Random isotopes in a harmonic face-centred cubic lattice: the zero-point energy

Atoms of mass 1 on an infinite face-centred cubic lattice move in three dimensions. A spring along the unit vector d costs ½K(d·(x_i − x_j))², with K = 3 to first neighbours (6 springs per atom) and K = 1 to second neighbours (3 springs per atom). Independently, with probability 1/3, each atom has its mass multiplied by 9.
Bound the quantum ground-state energy per atom, e, with ħ = 1.

Bounds and ranges, including those in percent, are rounded outwards (lower ends down, upper ends up). Gaps and other percentages come from the printed bounds.

Let ξ = 1 or 1/9 be the factor on an atom's inverse mass, so that ξ_k = ⟨ξᵏ⟩ = 19/27, 163/243, 1459/2187, 13123/19683. With D the force-constant matrix in mass-weighted coordinates, e = ½ tr √D per atom. This is 5.45674 to 5.45755 if every ξ = 1, and 1.81891 to 1.81919 if every ξ = 1/9. It is jointly concave in the ξ's and, as a trace norm, jointly convex in their square roots. By Jensen's inequality, the uniform crystal with ξ = 19/27 gives e ≤ 4.5782, and that with ξ = 49/81 = ⟨√ξ⟩² gives e ≥ 4.2441. The latter is also the energy of two pure domains, up to rounding.

At most μ₀ = 3 modes per atom can have ω > 0. The moments μ_k = tr Dᵏ per atom are sums over closed walks on the atoms. Staying has the matrix weight Σ K ddᵀ/m, and stepping along a spring −K ddᵀ/m. Using one atom j times brings a factor ξ_j:
μ₁ = 42ξ₁ = 266/9
μ₂ = 588ξ₂ + 114ξ₁² = 109562/243
μ₃ = 8232ξ₃ + 4788ξ₁ξ₂ + 162ξ₁³ = 1897418/243
μ₄ = 115248ξ₄ + 89376ξ₁ξ₃ + 45666ξ₂² + 15780ξ₁²ξ₂ + 1701ξ₁⁴ ≈ 145002.2

Now 2e sums ω over the modes, and μ_k sums ω²ᵏ. By Hölder's inequality, e ≤ ½√(μ₀μ₁) ≤ 4.7082 and e ≥ ½√(μ₁³/μ₂) ≥ 3.7835. Polynomials that are nonnegative for ω ≥ 0 and have no odd power beyond ω, summed over the modes, do better:
(ω − 2)²(ω − 4)²(ω² + 12ω + 44) = ω⁶ − 48ω⁴ + 1200ω² − 3456ω + 2816 ≥ 0, so 6912e ≤ 2816μ₀ + 1200μ₁ − 48μ₂ + μ₃, or e ≤ 4.3521.
ω(ω − 3)²(ω − 5)²(79ω³ + 1264ω² + 7201ω + 15360) = 79ω⁸ − 5597ω⁶ + 145549ω⁴ − 2066175ω² + 3456000ω ≥ 0, so 6912000e ≥ 2066175μ₁ − 145549μ₂ + 5597μ₃ − 79μ₄, or e ≥ 4.0061.

Such polynomials with n double roots need the moments up to μ_2n, and the best roots are Gauss nodes. The moments are exact, from an expansion in the fluctuations of ξ with the listed number of terms.
n | μ_2n/μ_(2n−1) | terms | e ≥ | e ≤ | gap/upper bound | seconds from n − 1 to n
2 | 18.6 | 9486 | 4.039 | 4.343 | 7.0% | 0.01
3 | 20.2 | 164658 | 4.154 | 4.274 | 2.8% | 0.2
4 | 21.2 | 2615250 | 4.2212 | 4.2634 | 0.99% | 6
The moments haven't caught up with the lower bound from uniform crystals, and 4.2441 ≤ e ≤ 4.2634.

The random mixture lies at most 0.46% above two pure domains. At other probabilities, with n = 3 or the domains for the lower bound:
probability | μ₁ | μ₂ | e ≥ | e ≤ | excess over domains
0.1 | 574/15 | 624.56 | 5.0929 (domains) | 5.1130 | at most 0.40%
0.25 | 98/3 | 4606/9 | 4.5472 (domains) | 4.5756 | at most 0.63%
0.5 | 70/3 | 8986/27 | 3.6378 (domains) | 3.6679 | at most 0.83%
0.75 | 14 | 1486/9 | 2.7283 (domains) | 2.7558 | at most 1.1%
0.9 | 8.4 | 5242/75 | 2.1826 (domains) | 2.2058 | at most 1.1%